Is there a gap in a qutrit chain with the moves 01 ↔ 20, 02 ↔ 10 and 11 ↔ 12 ↔ 22?

Each site of an infinite chain has the states |0⟩, |1⟩, |2⟩, and H = Σhᵢ, where hᵢ acts on 2 consecutive sites as P₁ + P₂ + 3P₃ + (1/2)P₄, with orthogonal projectors on
P₁: 2|01⟩ − |20⟩
P₂: 3|02⟩ − 2|10⟩
P₃: |11⟩ − 3|12⟩ − |22⟩
P₄: |21⟩
Bound Δ, the infimum of the positive spectrum over all finite defects and domain walls between zero-energy states.

All bounds are rounded outwards (lower ones down, upper ones up). The percentage width comes from the printed bounds, as does the percentage after “at least”, which is rounded down.

The moves conserve the count N(1) + N(2). Up to period 3, the repeating pattern on which no term acts is 0.

Upper bounds. H maps a finite defect in such patterns only to other shapes and positions of it, and any positive level among these is at least Δ (z is the Bloch phase per step, tried at ±1). A search of hundreds of defects for low levels gave this example:
- …000 1 000… and …000 2 000… form a closed class, which travels in steps of 2. On it 65H = [[72,−26−30z⁻¹], [−26−30z,58]]. At z = 1 the lowest level is (65 − 7√65)/65 ≤ 0.131757.

On 3 sites, h₁+h₂ splits the strings on which it acts into connected classes:
001 020 100: [[52,−26,0], [−26,58,−30], [0,−30,20]]/65, characteristic polynomial x(65x² − 130x + 56), eigenvalues 0, (65 − 3√65)/65, (65 + 3√65)/65
002 010 200: [[45,−30,0], [−30,72,−26], [0,−26,13]]/65, characteristic polynomial x(65x² − 130x + 49), eigenvalues 0, (65 − 4√65)/65, (65 + 4√65)/65
the 12 strings connected to 011: eigenvalues 0.000203, 0.00957, 0.329, 0.538, …
111 112 121 122 211 212 221 222: [[12,−18,−18,−6,0,0,−6,0], [−18,60,0,0,0,0,0,−6], [−18,0,65,0,0,0,18,0], [−6,0,0,60,0,0,0,18], [0,0,0,0,17,−18,0,−6], [0,0,0,0,−18,65,0,18], [−6,0,18,0,0,0,17,0], [0,−6,0,18,−6,18,0,12]]/22, characteristic polynomial (2x − 1)²(242x³ − 1573x² + 2556x − 90)², eigenvalues 0.0360 (×2), 1/2 (×2), 2.89 (×2), 3.57 (×2)

A short certificate, checked exactly, is M = 0.1{h₁,h₂} + 0.41{h₂,h₃} + 0.49{h₃,h₄} + 0.25{h₁,h₃} + 0.75{h₂,h₄} + {h₁,h₄} + ΣᵢΣ_P aᵢ(P) g(P) Pᵢ ≥ 0, where h = Σg(P) P:
projector | g | a₁, a₂, a₃, a₄ | g − Σa
P₁ | 1 | 0.05, 0.3, 0.45, 0.16 | 0.04
P₂ | 1 | 0.04, 0.22, 0.38, 0.32 | 0.04
P₃ | 3 | 0.5, 0.8, 1.15, 0.51 | 0.04
P₄ | 1/2 | 0.03, 0.46, 0.1, −0.13 | 0.04
The anticommutators have total weight 1 at each distance up to 3, as in H², and farther terms commute and have products ≥ 0. So the translates of M add up to at most H² − 0.04H, and Δ ≥ 0.04.

Lower bounds. Let εₘ be the least nonzero level of m consecutive terms with open ends. Terms more than 1 apart commute, so their products are ≥ 0, and ‖h‖ ≤ 3. Squaring the block and adding its translates, as Knabe did, then gives Δ ≥ (mεₘ − 3)/(m − 1), which no length below makes positive. More flexibly, a semidefinite program makes Σᵢⱼhᵢhⱼ/(m − |i − j|) − γΣhᵢ/m + Y⊗1 − 1⊗Y ≥ 0 on the block, where Y acts on the excited states of m − 1 terms, within each class of strings that they connect. Over all translates Y cancels and only distant products are missing, so H² ≥ γH and Δ ≥ γ.
m | largest matrix | εₘ ≥ | in the class of | unknowns in Y | γ | seconds
2 | 12 | 0.000202 | 011 | 4 | fails (≈ −0.99) | 0.02
3 | 32 | 0.000198 | 0011 | 120 | 0.131756 | 0.06
4 | 80 | 0.000194 | 00011 | – | not run | <0.01
5 | 240 | 0.000192 | 000011 | – | not run | 0.06

What mattered at m = 3. Each version of that inequality is limited by a worst block state (uncertified), whose products at distance 0, 1, … add up to about the best γ, in units of its energy. With Y = 0 it has 59, 37, 4% of its energy on successive terms, whereas Y forces equal shares.
version | % of its energy in the leading parts of h | products by distance | γ
Y = 0 | P₁: 56, P₃: 27, P₂: 14, P₄: 3 | 1.536, −2.276, 0.129 | none
no products beyond distance 1 | P₂: 48, P₁: 40, P₄: 7, P₃: 5 | 1.0653, −1.0279 | 0.0373
full | P₁: 50, P₂: 50 | 1.000, −0.868, ≈0 | 0.131756

So 0.131756 ≤ Δ ≤ 0.131757, a width of under 0.001% of the upper bound. The level ε₅ ≤ 0.000193, with 38, 56, 5, 1, <1% of its energy on successive terms, lies at least 99% below Δ: the ends put it inside the bulk gap.